Where are the electrons of Er³³⁺?

Er³³⁺ (bromine-like erbium) has 35 electrons and a fixed nucleus, with H = Σᵢ(−½∇ᵢ² − 68/rᵢ) + W (continuum, nonrelativistic, atomic units), where W sums 1/rᵢⱼ over 595 pairs. Let n count the electrons within R of the nucleus. Bound ⟨n⟩ in an exact ground state, of energy E, for R = 0.03, 0.11, 0.35 and 0.65 bohr.

Bounds are rounded outwards (lower ones down, upper ones up). The gap and percentages come from the printed numbers.

The Hartree–Fock determinant [Ar] 3d¹⁰ 4s² 4p⁵ ²P° gives E ≤ −11902. So for any number t, a lower bound L on H + tn gives, in the ground state, t⟨n⟩ ≥ L − E ≥ L + 11902. Smearing the 35 electrons to Gaussians of width s lowers their repulsion, and their difference from a screening charge (charges q shaped like exp(−r²/a²)) has a positive Coulomb energy. Dropping that square gives Onsager's inequality W ≥ Σᵢu(rᵢ) − D, with u(r) = maxₛ[Σq erf(r/√(a² + s²))/r − 1/(√(2π)s)] and D = ΣΣqq′/√(π(a² + a′²)). That leaves independent electrons, whose lowest levels we add up. At t = 0, (q, a) = (1.7, 0.021), (5.6, 0.061), (16.6, 0.16), (11.1, 0.39) gives D ≤ 2774.96 (the unrounded sum of self-energies near 54.9, 205, 687, 126 and cross terms near 167, 197, 54.5, 613, 178, 493). At a few radii, with one term for each Gaussian and the smeared electron's self-energy last, adding the terms as rounded:

r | best s | u(r) | screened charge 68 − ru
0.01 | 0.015 | 71 + 100 + 116 + 32 − 27 = 292 | 65.1
0.02 | 0.017 | 60 + 97 + 116 + 32 − 23 = 282 | 62.4
0.05 | 0.026 | 32.8 + 79.9 + 112.0 + 31.9 − 15.3 = 241.3 | 55.9
0.1 | 0.041 | 17.0 + 53.0 + 100.9 + 31.3 − 9.7 = 192.5 | 48.8
0.2 | 0.070 | 8.5 + 27.9 + 74.3 + 29.1 − 5.7 = 134.1 | 41.2
0.5 | 0.19 | 3.40 + 11.20 + 33.05 + 19.91 − 2.10 = 65.46 | 35.3
1 | 0.42 | 1.70 + 5.60 + 16.57 + 10.95 − 0.95 = 33.87 | 34.1

Lower bounds on the filled levels of −½∇² − 68/r + u are 1s² −2034.77, 2s² −373.83, 2p⁶ −360.63, 3s² −121.24, 3p⁶ −115.14, 3d¹⁰ −103.60, 4s² −55.79, 4p⁵ −53.15, so E ≥ −9327.63 − 2774.96 ≥ −12103. That gap, 201 or 1.7% of the upper bound's size, gets divided by t, so t can't be small, while a large t distorts the atom.

The term tn is a barrier of radius R for t > 0, which bounds the count from below, and a well for t < 0, which bounds it from above. The screening is refitted each time. The table has the best t tried from a round series, and, if that gives information, a smaller and a larger one.

R | t | L | count
0.03 | 500 | −11146 | ≥ 1.5
0.03 | 1000 | −10294 | ≥ 1.6
0.03 | 2000 | −8981 | ≥ 1.4
0.03 | −300 | −12731 | ≤ 2.8
0.03 | −700 | −13638 | ≤ 2.5
0.03 | −1500 | −15781 | ≤ 2.6
0.11 | 100 | −11120 | ≥ 7.8
0.11 | 200 | −10235 | ≥ 8.3
0.11 | 500 | −8487 | ≥ 6.8
0.11 | −70 | −12857 | ≤ 13.7
0.11 | −150 | −13801 | ≤ 12.7
0.11 | −300 | −15883 | ≤ 13.3
0.35 | 30 | −11276 | ≥ 20.8
0.35 | 70 | −10262 | ≥ 23.4
0.35 | 150 | −8982 | ≥ 19.4
0.35 | −30 | −12961 | ≤ 35.3 (no information)
0.35 | −70 | −14246 | ≤ 33.5
0.35 | −150 | −16959 | ≤ 33.8
0.65 | 30 | −11121 | ≥ 26.0
0.65 | 70 | −9966 | ≥ 27.6
0.65 | 150 | −8313 | ≥ 23.9
0.65 | −700 | −36561 | ≤ 35.3 (no information)

For the barrier of height 200 and radius 0.11, (q, a) = (1.7, 0.022), (4.3, 0.063), (17.8, 0.18), (11.2, 0.42) gives D ≤ 2426.99 and, per electron, the lower bounds 1s² −1866.92, 2s² −271.72, 2p⁶ −236.62, 3s² −105.04, 3p⁶ −98.71, 3d¹⁰ −96.14, 4s² −51.18, 4p⁵ −48.82, so H + tn ≥ −7807.20 − 2426.99 ≥ −10235. Hence ⟨n⟩ ≥ (−10235 + 11902)/200 ≥ 8.3. Keeping the screening of t = 0 would give only 8.1.

For the well of depth 150 and radius 0.11, (q, a) = (1.7, 0.021), (6.7, 0.062), (15.8, 0.14), (10.7, 0.37) gives D ≤ 3122.36 and, per electron, the lower bounds 1s² −2157.60, 2s² −469.66, 2p⁶ −469.46, 3s² −127.77, 3d¹⁰ −123.20, 3p⁶ −121.32, 4s² −57.72, 4p⁵ −55.22, so H + tn ≥ −10678.28 − 3122.36 ≥ −13801. Hence ⟨n⟩ ≤ (−13801 + 11902)/(−150) ≤ 12.7. Keeping the screening of t = 0 would give only 12.9.

Taking the best rows, and that the count lies between 0 and 35:

R | subshells with ⟨r⟩ < R | determinant's count | certified count | enclosed charge 68 − ⟨n⟩
0.03 | 1s | 2.0 | 1.6 to 2.5 | 65.5 to 66.4
0.11 | 1s 2s 2p | 10.2 | 8.3 to 12.7 | 55.3 to 59.7
0.35 | 1s 2s 2p 3s 3p 3d | 27.9 | 23.4 to 33.5 | 34.5 to 44.6
0.65 | 1s 2s 2p 3s 3p 3d 4s 4p | 34.0 | 27.6 to 35.0 | 33.0 to 40.4

The intervals span 45%, 43%, 36% and 22% of the determinant's counts. On average at most 7.4 electrons lie beyond 0.65 bohr.